Bounds along a uniform stretch of LiHeH⁴⁺ (isosceles triangle with apex angle 90°)

Two electrons move in the continuum around fixed nuclei: He and H are each a distance R from Li, at an angle of 90°. In atomic units Ĥ = h₁ + h₂ + 1/r₁₂ + 10.4142…/R, with h = −∇²/2 − 2/r_He − 3/r_Li − 1/r_H, and the last term of Ĥ is the Coulomb energy among the centres. The point group is Cs, with He at (0.69, 0, 0)R, Li at (−0.28, −0.24, 0)R and H at (−0.53, 0.73, 0)R. Enclose the lowest singlet and triplet at R = 0.8, 1.25 and 2, and the two-electron levels between those sizes.

Bounds are rounded outwards (lower ones down, upper ones up), with a²L rounded down and the tangents' coefficients up. Gaps come from the printed numbers.

Certified lower bounds on the lowest few levels of h are:

R | 1a′ | 2a′ | 3a′ | 1a″
0.8 | −8.439 | −4.947 | −4.017 | −3.533
1.25 | −6.978 | −4.627 | −3.501 | −3.046
2 | −6.015 | −3.901 | −2.827 | −2.508

The electrons' repulsion is positive, so filling those levels gives a lower bound, called bare. Bazley's bound restores part of the repulsion, by the Cauchy–Schwarz inequality 1/r₁₂ ≥ (Q r₁₂ Q)⁻¹ on a set Q of orbital pairs. Correlated Gaussians give the upper bound. If that lies below Bazley's bound ρ on the next level of the same symmetry (or a later one, if several are treated together), their residual, weighted by the inverse kinetic energy, gives a third lower bound (Temple and Lehmann). The lowest singlet has no node and so is totally symmetric, while for other spins the lower bounds are taken over every symmetry and Gaussians are tried in the likeliest. The leading configurations' weights are uncertified. These first tables omit the Coulomb energy among the centres, and give in brackets the gap to the upper bound as a share of the trial function's mean electron repulsion W.

R | lowest singlet found | W | bare | Bazley | ρ | best enclosure
0.8 | ¹A′ (1a′)² 98% | 1.629 | −16.878 | −15.239 (6.8%) | −12.029 | [−15.1275479, −15.1275002] (0.0029%)
1.25 | ¹A′ (1a′)² 95%, 1a′ 2a′ 3% | 1.460 | −13.956 | −12.440 (7.9%) | −10.588 | [−12.3249415, −12.3248757] (0.0045%)
2 | ¹A′ (1a′)² 95% | 1.515 | −12.030 | −10.472 (9.5%) | −9.342 | [−10.3287950, −10.3287568] (0.0025%)

R | lowest triplet found | W | bare | Bazley | ρ | best enclosure
0.8 | ³A′ 1a′ 2a′ 99% | 0.974 | −13.386 | −12.401 (1.9%) | −11.546 | [−12.383016, −12.382530] (0.050%)
1.25 | ³A′ 1a′ 2a′ over 99% | 0.770 | −11.605 | −10.827 (1.6%) | −9.718 | [−10.814545, −10.814363] (0.024%)
2 | ³A′ 1a′ 2a′ over 99% | 0.526 | −9.916 | −9.385 (3.9%) | −8.236 | [−9.3644150, −9.3643616] (0.010%)

R | triplet − singlet with Bazley's bounds | with the best
0.8 | [2.7265002, 2.856470] | [2.7444842, 2.7450179]
1.25 | [1.4978757, 1.625637] | [1.5103307, 1.5105785]
2 | [0.9437568, 1.1076384] | [0.9643418, 0.9644334]

Scaling lengths by R turns R²Ĥ into a kinetic energy plus R times a fixed potential, so for the total energy R²E is concave. At each size a, adding the centres' unrounded energy gives totals L ≤ E ≤ U. Chords of a²L bound R²E from below, and the trial function, of kinetic energy T, gives the tangent a²T + a(U − T)R from above. U is raised by 0.0001, which covers the rounding of T for R ≥ a/2.

a | singlet [L, U] | T | a²L | tangent | halfway to the next size
0.8 | [−2.1098, −2.1096] | 7.9933 | −1.3503 | 5.1158 − 8.0823R | E(1.025) ∈ [−3.62, −3.01]
1.25 | [−3.9936, −3.9934] | 6.9988 | −6.2400 | 10.9357 − 13.7402R | E(1.625) ∈ [−5.07, −4.31]
2 | [−5.1217, −5.1215] | 7.1037 | −20.4868 | 28.4148 − 24.4504R | —

a | triplet [L, U] | T | a²L | tangent | halfway to the next size
0.8 | [0.6347, 0.6354] | 8.7137 | 0.4062 | 5.5768 − 6.4626R | E(1.025) ∈ [−1.66, −1.02]
1.25 | [−2.4832, −2.4828] | 7.4638 | −3.8800 | 11.6622 − 12.4332R | E(1.625) ∈ [−3.89, −3.23]
2 | [−4.1574, −4.1571] | 6.6229 | −16.6296 | 26.4916 − 21.5600R | —